A one-dimensional cluster A₂B₂ with contact forces

The real line holds two bosons A of mass 1 and two bosons B of mass 1. H = Σpᵢ²/2mᵢ + Σgᵢⱼδ(xᵢ − xⱼ) over six pairs (ħ = 1), where g(AA) = 0, g(AB) = −2 and g(BB) = −1. Is A₂B₂ stable, and where is the bottom E of its spectrum?

Decimal bounds, including those on the margin of stability, are rounded outwards (lower ones down, upper ones up). Percentages come from the printed bounds.

A pair of reduced mass μ has the cusp exp(−κ|x|), with κ = −μg: κ(AA) = 0 × 1/2 = 0, κ(AB) = 2 × 1/2 = 1 and κ(BB) = 1 × 1/2 = 1/2. So AB is bound at −½ × 1 × 2 = −1 and B₂ is bound at −½ × 1/2 × 1 = −1/4.

Hall–Post: the internal kinetic energy is the sum of the pairs' relative ones with weights (mᵢ + mⱼ)/4, and each weight divides that pair's energy. That gives E ≥ −4 × 1/(1/2) − (1/4)/(1/2) = −17/2 = −8.5000.

Barta: E is at least the least Hψ/ψ of any positive ψ. The product ψ of the six cusps cancels every δ, and decays in each gap at the rate a = Σκ of the pairs spanning it. With vᵢ = −∂ᵢ ln ψ/mᵢ, the four orderings up to reflection have
ordering | a | v | Hψ/ψ = −Σ½mv² | probability
AABB | 2, 4, 5/2 | −2, −2, 3/2, 5/2 | −2 − 2 − 9/8 − 25/8 = −33/4 | 25/106
ABAB | 2, 5/2, 5/2 | −2, −1/2, 0, 5/2 | −2 − 1/8 − 25/8 = −21/4 | 20/53
ABBA | 2, 5/2, 2 | −2, −1/2, 1/2, 2 | −2 − 1/8 − 1/8 − 2 = −17/4 | 25/106
BAAB | 5/2, 5/2, 5/2 | −5/2, 0, 0, 5/2 | −25/8 − 25/8 = −25/4 | 8/53
The least value, in AABB, proves E ≥ −33/4 = −8.2500. The probabilities go as 1/Πa, halved for ABBA and BAAB with no separate mirror image, and averaging gives E ≤ −1245/212 ≤ −5.8726.

The v need not be a gradient. Squaring ∂ᵢ + mᵢvᵢ proves E ≥ −max Σ½mv² whenever the separation speeds of two neighbours, before and after their exchange, add up to at least −2g: 0 for AA, 4 for AB and 2 for BB. The optimum rounds to this, with v reversed and negated in mirror images.
ordering | v | Σ½mv²
AABB | −1.7, −1.7, 1.19, 2.19 | 5.9961
ABAB | −2.24, −0.69, 0.42, 2.52 | 6.01025
ABBA | −2.4, −0.5, 0.5, 2.4 | 6.01
BAAB | −2.45, 0, 0, 2.45 | 6.0025
In ABAB, for instance, AB has 1.55 + 2.45 = 4 with BAAB, BA has 1.11 + 2.89 = 4 with AABB and AB has 2.1 + 1.9 = 4 with ABBA. Hence E ≥ −6.01025.

For an upper bound, let the rate in a gap depend freely on the two groups that it separates: a = 2.1 for A–AB₂, 2.4 for B–A₂B, 3.7 for A₂–B₂ and 2.7 for AB–AB.
ordering | probability | v | Σ½mv² | contacts Σga
AABB | 0.2665 | −2.1, −1.6, 1.3, 2.4 | 7.210 | −7.4 − 2.4 = −9.8
ABAB | 0.3651 | −2.1, −0.6, 0.3, 2.4 | 5.310 | −4.2 − 5.4 − 4.8 = −14.4
ABBA | 0.2087 | −2.1, −0.6, 0.6, 2.1 | 4.770 | −4.2 − 2.7 − 4.2 = −11.1
BAAB | 0.1597 | −2.4, −0.3, 0.3, 2.4 | 5.850 | −4.8 − 4.8 = −9.6
The unrounded entries give E ≤ −5.9290, and sums of 3, 8 and 24 such functions, with identical particles told apart and then symmetrized, give −5.9458, −5.9581 and −5.9609 (0.70 s).

Against E ≤ −5.9609, relative gaps are 43% for Hall–Post, 38% for Barta and 0.73% for the unrounded v, whose bound is −6.0047 (9 ms). Uncertified, the optimum's multipliers (and the trial state) give probability 0.351 (0.367) to ABAB, 0.304 (0.280) to AABB and 0.184 (0.197) to ABBA, the trial state's three likeliest orderings, while ⟨δ⟩ is 0.91 (0.96) for AA, 1.35 (1.34) for AB and 1.20 (1.21) for BB.

The same bound on the fragments gives thresholds of at least −2.8728 for A + AB₂, at least −2.1436 for B + A₂B, −2 for AB + AB and −1/4 for A₂ + B₂. So A₂B₂ is stable, by at least 3.0881, or about 52% of |E|.